A ground-state mean from energy bounds: a compass model in a field on an open chain of six sites

Each site has a spin ½ with Pauli matrices X, Y, Z, and a string is a product of these. Enclose ⟨O⟩ in any ground state, for
  (a) H = −4Z₁Z₂ − 4X₂X₃ − 4Z₃Z₄ − 4X₄X₅ − 4Z₅Z₆ − Z₁ − Z₂ − Z₃ − Z₄ − Z₅ − Z₆
    O = Z₅Z₆
  (b) H = −X₁X₂ − 2Z₂Z₃ + 3X₃X₄ − 2Z₄Z₅ − X₅X₆ − Z₁ − 2Z₂ − 2Z₃ − 2Z₄ − 2Z₅ − Z₆
    O = Z₂Z₃ + Z₄Z₅

Bounds are rounded outwards (lower ones down, upper ones up). Percentages come from the rounded numbers as printed.

(a) For an upper bound, take these blocks side by side (unnormalized, with Z = 1 on ↑):
  5|↑↑↑⟩ + |↑↓↓⟩ on sites 1, 2 and 3, with ⟨Z₁⟩ = 1, ⟨Z₂⟩ = ⟨Z₃⟩ = ⟨Z₁Z₂⟩ = 12/13, ⟨X₂X₃⟩ = 5/13
  5|↑↑↑⟩ + |↓↓↑⟩ on sites 4, 5 and 6, with ⟨Z₄⟩ = ⟨Z₅⟩ = ⟨Z₅Z₆⟩ = 12/13, ⟨Z₆⟩ = 1, ⟨X₄X₅⟩ = 5/13
A term's mean is the product of its parts' means in the blocks. This gives ⟨H⟩ = −4·(12/13) − 4·(5/13) − 4·(12/13)·(12/13) − 4·(5/13) − 4·(12/13) − 1 − 12/13 − 12/13 − 12/13 − 12/13 − 1 = −3306/169 ≤ −19.5621.

If K = H + λO has ⟨K⟩ ≥ L in every state, then in a ground state λ⟨O⟩ is at least L minus the trial energy.

For λ = 4, K = −4Z₁Z₂ − 4X₂X₃ − 4Z₃Z₄ − 4X₄X₅ − Z₁ − Z₂ − Z₃ − Z₄ − Z₅ − Z₆. On any set of mutually anticommuting strings P, Σ⟨P⟩² ≤ 1, because the operator Σ⟨P⟩P has the mean Σ⟨P⟩² and squares to that same number. These inequalities can be added with weights. The weighted sets
  1 × {Z₁}
  4 × {Z₁Z₂, X₂X₃}
  1 × {X₂X₃, Z₂}
  1 × {X₂X₃, Z₃}
  4 × {Z₃Z₄, X₄X₅}
  1 × {X₄X₅, Z₄}
  1 × {X₄X₅, Z₅}
  1 × {Z₆}
add up to 4⟨Z₁Z₂⟩² + 6⟨X₂X₃⟩² + 4⟨Z₃Z₄⟩² + 6⟨X₄X₅⟩² + ⟨Z₁⟩² + ⟨Z₂⟩² + ⟨Z₃⟩² + ⟨Z₄⟩² + ⟨Z₅⟩² + ⟨Z₆⟩² ≤ 14. By Cauchy–Schwarz, with each squared coupling divided by its coefficient in that sum,
  ⟨K⟩² ≤ 14·(16/4 + 16/6 + 16/4 + 16/6 + 1 + 1 + 1 + 1 + 1 + 1) = 812/3,
so ⟨O⟩ ≥ (−√(812/3) + 19.5621)/4 ≥ 0.777.

For λ = −4, K = −4Z₁Z₂ − 4X₂X₃ − 4Z₃Z₄ − 4X₄X₅ − 8Z₅Z₆ − Z₁ − Z₂ − Z₃ − Z₄ − Z₅ − Z₆. The weighted sets
  1 × {Z₁}
  4 × {Z₁Z₂, X₂X₃}
  1 × {X₂X₃, Z₂}
  1 × {X₂X₃, Z₃}
  4 × {X₂X₃, Z₃Z₄}
  1 × {X₄X₅, Z₄}
  1 × {X₄X₅, Z₅}
  1 × {Z₆}
  8 × {X₄X₅, Z₅Z₆}
add up to 4⟨Z₁Z₂⟩² + 10⟨X₂X₃⟩² + 4⟨Z₃Z₄⟩² + 10⟨X₄X₅⟩² + 8⟨Z₅Z₆⟩² + ⟨Z₁⟩² + ⟨Z₂⟩² + ⟨Z₃⟩² + ⟨Z₄⟩² + ⟨Z₅⟩² + ⟨Z₆⟩² ≤ 22. By Cauchy–Schwarz,
  ⟨K⟩² ≤ 22·(16/4 + 16/10 + 16/4 + 16/10 + 64/8 + 1 + 1 + 1 + 1 + 1 + 1) = 2772/5,
so ⟨O⟩ ≤ (√(2772/5) − 19.5621)/4 ≤ 0.996.

Hence 0.777 ≤ ⟨O⟩ ≤ 0.996, which is 11% of [−1, 1]. Numerically (uncertified) ⟨O⟩ ≈ 0.921.

(b) For an upper bound, take these blocks side by side:
  7|↑↑⟩ + |↓↓⟩ on sites 1 and 2, with ⟨Z₁⟩ = ⟨Z₂⟩ = 24/25, ⟨X₁X₂⟩ = 7/25
  5|↑↑⟩ − |↓↓⟩ on sites 3 and 4, with ⟨Z₃⟩ = ⟨Z₄⟩ = 12/13, ⟨X₃X₄⟩ = −5/13
  7|↑↑⟩ + |↓↓⟩ on sites 5 and 6, with ⟨Z₅⟩ = ⟨Z₆⟩ = 24/25, ⟨X₅X₆⟩ = 7/25
This gives ⟨H⟩ = −7/25 − 2·(24/25)·(12/13) + 3·(−5/13) − 2·(12/13)·(24/25) − 7/25 − 24/25 − 2·(24/25) − 2·(12/13) − 2·(12/13) − 2·(24/25) − 24/25 = −4781/325 ≤ −14.7107.

For λ = 3/2, K = −X₁X₂ − (1/2)Z₂Z₃ + 3X₃X₄ − (1/2)Z₄Z₅ − X₅X₆ − Z₁ − 2Z₂ − 2Z₃ − 2Z₄ − 2Z₅ − Z₆. The weighted sets
  2 × {X₁X₂, Z₁}
  4 × {X₁X₂, Z₂}
  1 × {Z₂Z₃, X₃X₄}
  4 × {X₃X₄, Z₃}
  4 × {X₃X₄, Z₄}
  1 × {X₃X₄, Z₄Z₅}
  4 × {X₅X₆, Z₅}
  2 × {X₅X₆, Z₆}
add up to 6⟨X₁X₂⟩² + ⟨Z₂Z₃⟩² + 10⟨X₃X₄⟩² + ⟨Z₄Z₅⟩² + 6⟨X₅X₆⟩² + 2⟨Z₁⟩² + 4⟨Z₂⟩² + 4⟨Z₃⟩² + 4⟨Z₄⟩² + 4⟨Z₅⟩² + 2⟨Z₆⟩² ≤ 22. By Cauchy–Schwarz,
  ⟨K⟩² ≤ 22·(1/6 + (1/4)/1 + 9/10 + (1/4)/1 + 1/6 + 1/2 + 4/4 + 4/4 + 4/4 + 4/4 + 1/2) = 2222/15,
so ⟨O⟩ ≥ (−√(2222/15) + 14.7107)/(3/2) ≥ 1.693.

For λ = −4, K = −X₁X₂ − 6Z₂Z₃ + 3X₃X₄ − 6Z₄Z₅ − X₅X₆ − Z₁ − 2Z₂ − 2Z₃ − 2Z₄ − 2Z₅ − Z₆. The weighted sets
  2 × {X₁X₂, Z₁}
  4 × {X₁X₂, Z₂}
  3 × {X₁X₂, Z₂Z₃}
  9 × {Z₂Z₃, X₃X₄}
  4 × {X₃X₄, Z₃}
  4 × {X₃X₄, Z₄}
  9 × {X₃X₄, Z₄Z₅}
  3 × {Z₄Z₅, X₅X₆}
  4 × {X₅X₆, Z₅}
  2 × {X₅X₆, Z₆}
add up to 9⟨X₁X₂⟩² + 12⟨Z₂Z₃⟩² + 26⟨X₃X₄⟩² + 12⟨Z₄Z₅⟩² + 9⟨X₅X₆⟩² + 2⟨Z₁⟩² + 4⟨Z₂⟩² + 4⟨Z₃⟩² + 4⟨Z₄⟩² + 4⟨Z₅⟩² + 2⟨Z₆⟩² ≤ 44. By Cauchy–Schwarz,
  ⟨K⟩² ≤ 44·(1/9 + 36/12 + 9/26 + 36/12 + 1/9 + 1/2 + 4/4 + 4/4 + 4/4 + 4/4 + 1/2) = 59554/117,
so ⟨O⟩ ≤ (√(59554/117) − 14.7107)/4 ≤ 1.963.

Hence 1.693 ≤ ⟨O⟩ ≤ 1.963, which is 6.8% of [−2, 2]. Numerically ⟨O⟩ ≈ 1.832.